Mean-field theory and entanglement in the XY model on a star with three arms

Each site has a spin ½ with Pauli matrices X, Y, Z, and a string is a product of these. Is the lowest energy of a product of single-site states also a lower bound on the lowest eigenvalue E₀?
  H = 2X₁X₂ + 2X₁X₃ + 3X₁X₄ + 2Y₁Y₂ + 2Y₁Y₃ + Y₁Y₄

Bounds are rounded outwards (lower ones down, upper ones up). Percentages come from the rounded numbers as printed.

Such a product, with Bloch vectors (xᵢ, yᵢ, zᵢ), has the energy E = 2x₁x₂ + 2x₁x₃ + 3x₁x₄ + 2y₁y₂ + 2y₁y₃ + y₁y₄. Each vector has length at most 1, so with one Lagrange multiplier for each site,
  L = 7(x₁² + y₁²) + 2(x₂² + y₂²) + 2(x₃² + y₃²) + 3(x₄² + y₄²) ≤ 14,
and completing the squares gives
  2E + L = 2(x₁ + x₂)² + 2(x₁ + x₃)² + 3(x₁ + x₄)² + 2(y₁ + y₂)² + 2(y₁ + y₃)² + (1/3)(3y₁ + y₄)² + (8/3)y₄².
So every product of single-site states, and every mixture of them, has E ≥ −7.

Now allow entanglement, and start from the uniform mixture with X₁X₂ = X₁X₃ = X₁X₄ = −1. With c = cos θ and s = sin θ, U = exp(iθG/2) has U†PU = cP + i·sPG if P anticommutes with G. Apply U in turn for
  G = Z₁Y₂X₄, c₁ = 12/13, s₁ = −5/13
  G = Z₁X₂Y₃, c₂ = 12/13, s₂ = −5/13
  G = Z₁X₂Y₄, c₃ = 40/41, s₃ = −9/41
Only products of the fixed strings have nonzero means in the starting state, so ⟨X₁X₂⟩ = −c₂c₃ = −480/533, ⟨X₁X₃⟩ = −c₁c₃ = −480/533, ⟨X₁X₄⟩ = −c₁c₂ = −144/169, ⟨Y₁Y₂⟩ = s₁ = −5/13, ⟨Y₁Y₃⟩ = s₂c₃ = −200/533, ⟨Y₁Y₄⟩ = c₂s₃ = −108/533. This gives ⟨H⟩ = 2·(−480/533) + 2·(−480/533) + 3·(−144/169) + 2·(−5/13) + 2·(−200/533) − 108/533 ≤ −7.8807. That is 13% deeper than the bound on products. So mean-field theory gives no lower bound, and every ground state is entangled.

On any set of mutually anticommuting strings P, Σ⟨P⟩² ≤ 1, because the operator Σ⟨P⟩P has the mean Σ⟨P⟩² and squares to that same number. These inequalities can be added with weights. The weighted sets
  3 × {X₁X₃, Y₁Y₂}
  1 × {X₁X₂, Y₁Y₃}
  1 × {X₁X₄, Y₁Y₂}
  3 × {X₁X₄, Y₁Y₃}
  2 × {X₁X₂, Y₁Y₄}
add up to 3⟨X₁X₂⟩² + 3⟨X₁X₃⟩² + 4⟨X₁X₄⟩² + 4⟨Y₁Y₂⟩² + 4⟨Y₁Y₃⟩² + 2⟨Y₁Y₄⟩² ≤ 10. By Cauchy–Schwarz, with each squared coupling divided by its coefficient in that sum,
  ⟨H⟩² ≤ 10·(4/3 + 4/3 + 9/4 + 4/4 + 4/4 + 1/2) = 445/6,
so all states have ⟨H⟩ ≥ −8.6121.

Hence −8.6121 ≤ E₀ ≤ −7.8807, a gap of 9.3% of the trial energy's depth below the spectrum's mean (at 0). Numerically (uncertified) E₀ ≈ −8.1677, so the lower bound has 61% of the slack.